Pairing of 13 active electrons in levels of a ring: quasi-spin bounds

Above one frozen level, the model keeps seven levels (m=±1, m=±2, m=±3, m=±4, m=±5, m=±6, m=±7) at ε = 0, 3, 8, 15, 24, 35, 48 (in model units), with room for 2, 2, 2, 2, 2, 2, 2 time-reversed pairs. Of the 13 electrons, one in m=±6 stays unpaired (seniority 1), and its fixed energy 35 is left out. With p_j pairs in level j, and S₊ = Σ S_j₊ creating a pair in any state,
H = 6 p₂ + 16 p₃ + 30 p₄ + 48 p₅ + 70 p₆ + 96 p₇ − G S₊S₋, G = 6.
Bound the lowest energy E in this sector.

Bounds are rounded outwards (lower ones down, upper ones up), and the terms that go into them to the safe side. Gaps come from the printed numbers, unless stated otherwise.

Blocking leaves Ω = 2, 2, 2, 2, 2, 1, 2 places for 6 pairs. The levels are quasi-spins 1, 1, 1, 1, 1, 1/2, 1, with S_j₊S_j₋ = p_j(Ω_j − p_j + 1). The Fermi sea p = (2, 2, 2, 0, 0, 0, 0) gives E ≤ 44 − 6·(2·1 + 2·1 + 2·1) = 8. The total quasi-spin is ≤ 13/2, so its Casimir gives S₊S₋ ≤ 6·8 = 48 and E ≥ 44 − 6·48 = −244. The state φ that attains 48 fills each level to 6/13, and has energy (6/13)·462 − 288 ≤ −74.7.

Pair vibrations (RPA). Close the lowest three levels, with six pairs and energy 44. Let b = S_j₋/√Ω_j above and S_j₊/√Ω_j below. Then b†b is at most the number of excitations and [b, b†] ≤ 1, so Bogoliubov's sum of squares for true bosons, if stable, still bounds H from below. Give the bosons the coupling 1.1, and bound the other 4.9 of G by the Casimir. The modes solve
2/z + 2/(z − 6) + 2/(z − 16) + 2/(30 − z) + 2/(48 − z) + 1/(70 − z) + 2/(96 − z) = 1/1.1.
At z = 22.62 the left side is at most 0.08842 + 0.12034 + 0.30212 + 0.27101 + 0.07881 + 0.02111 + 0.02726 < 1/1.1, so this chemical potential is stable, and the roots below that are ≤ 1.5, 8.62 and 22.62. Their shifts from the closed levels give the zero-point energy, so E ≥ 44 − (1.5 − 0) − (8.62 − 6) − (22.62 − 16) − 4.9·48 ≥ −202.0.

Schur complement. The state φ draws 6 of 13 places without replacement, so its energy variance is (6·7/12)·[30324/13 − (462/13)²] ≤ 3743.72. Orthogonal to φ the quasi-spin is ≤ 11/2, so S₊S₋ ≤ 5·7 and H ≥ 44 − 6·35 = −166. With φ's energy rounded down, the lower root of (−74.77 − E)(−166 − E) = 3743.72 gives E ≥ −196.8.

Two-level pieces. Write H as a sum of six pieces, each with one step of the spectrum and a share of G, so that E is at least the sum of their minima. With q pairs above level k, a piece is tridiagonal in q, for two quasi-spins that Perron–Frobenius makes maximal.
k | piece | quasi-spins | q | lowest ≥
1 | 6 q − 0.24 S₊S₋ | 1, 11/2 | 4 to 6 | 15.12
2 | 10 q − 0.84 S₊S₋ | 2, 9/2 | 2 to 6 | −5.54
3 | 14 q − 1.32 S₊S₋ | 3, 7/2 | 0 to 6 | −28.17
4 | 18 q − 1.56 S₊S₋ | 4, 5/2 | 0 to 5 | −46.07
5 | 22 q − 1.26 S₊S₋ | 5, 3/2 | 0 to 3 | −44.63
6 | 26 q − 0.78 S₊S₋ | 11/2, 1 | 0 to 2 | −29.76
Piece 1 has diagonal (15.84, 21.12, 27.36) and off-diagonal −0.24·(√70, √72). Shifted by −15.12, its pivots are 0.720, 0.400, 1.9 > 0.
Piece 5 has diagonal (−37.8, −19.58, 3.68, 31.98) and off-diagonal −1.26·(√90, √120, √84). Shifted by 44.63, its pivots are 6.83, 4.13, 2.18, 15 > 0.
Piece 6 has diagonal (−28.08, −2.86, 25.48) and off-diagonal −0.78·(√72, √70). Shifted by 29.76, its pivots are 1.68, 0.826, 3.7 > 0.
Summing all six, E ≥ −139.1.

Barta. No off-diagonal element of H is positive, so E is at least the least local energy Hψ/ψ of any ψ > 0. With the amplitude Π x_j^p_j on each placement of the 6 pairs, Hψ/ψ = Σ 2ε_j p_j − G[6 + (Σ p_j/x_j)(Σ (Ω_j − p_j) x_j)]. For x = 1, 0.964, 0.829, 0.659, 0.536, 0.457, 0.367, the five lowest of the 267 fillings p and the highest are
(2, 2, 2, 0, 0, 0, 0): 44 − 6·(6 + 6.4873·3.581) ≥ −131.4
(2, 0, 2, 2, 0, 0, 0): 92 − 6·(6 + 7.448·4.191) ≥ −131.3
(2, 2, 0, 2, 0, 0, 0): 72 − 6·(6 + 7.11·3.921) ≥ −131.3
(2, 0, 0, 2, 2, 0, 0): 156 − 6·(6 + 8.767·4.777) ≥ −131.3
(0, 0, 0, 2, 2, 1, 1): 322 − 6·(6 + 11.68·5.953) ≥ −131.2
(1, 2, 0, 0, 0, 1, 2): 274 − 6·(6 + 10.713·5.048) ≥ −86.5
So E ≥ −131.4.

The projected BCS state (S₁₊ + 0.93 S₂₊ + 0.81 S₃₊ + 0.66 S₄₊ + 0.52 S₅₊ + 0.4 S₆₊ + 0.3 S₇₊)⁶|blocked⟩/6! has a squared norm of about 20.1, the t⁶ coefficient of (1 + t)² (1 + 0.8649 t)² (1 + 0.6561 t)² (1 + 0.4356 t)² (1 + 0.2704 t)² (1 + 0.16 t) (1 + 0.09 t)². It has ⟨p⟩ ≈ 1.38, 1.31, 1.17, 0.943, 0.691, 0.231, 0.282 and, from unrounded values, Σ 2ε_j⟨p_j⟩ ≤ 131.2118 and ⟨S₊S₋⟩ ≥ 41.63056, so E ≤ 131.2118 − 6·41.63056 ≤ −118.571. Barta's least and greatest local energies Hψ/ψ for a converged ψ > 0 (267 components, 30 ms) give −118.654 ≤ E ≤ −118.653, with ⟨p⟩ ≈ 1.38, 1.30, 1.16, 0.949, 0.688, 0.227, 0.288. That upper bound is a gain of 126.653 on the sea, of which this projected state misses 0.065%.

The column G = 6 gives the gap from each lower bound above to −118.653, as a share of that gain. The other two use their own gains, and retuned, unrounded bounds.
method | G = 1.5 | G = 6 | G = 24 | time
Casimir | 1159% | 99% | 18% | <1 ms
bosons | 318% | 66% | 14% | 0.2 s
Schur | 1205% | 62% | 1.3% | <1 ms
two-level pieces | 217% | 16% | 0.80% | 0.2 s
Barta | 147% | 10% | 0.59% | 70 ms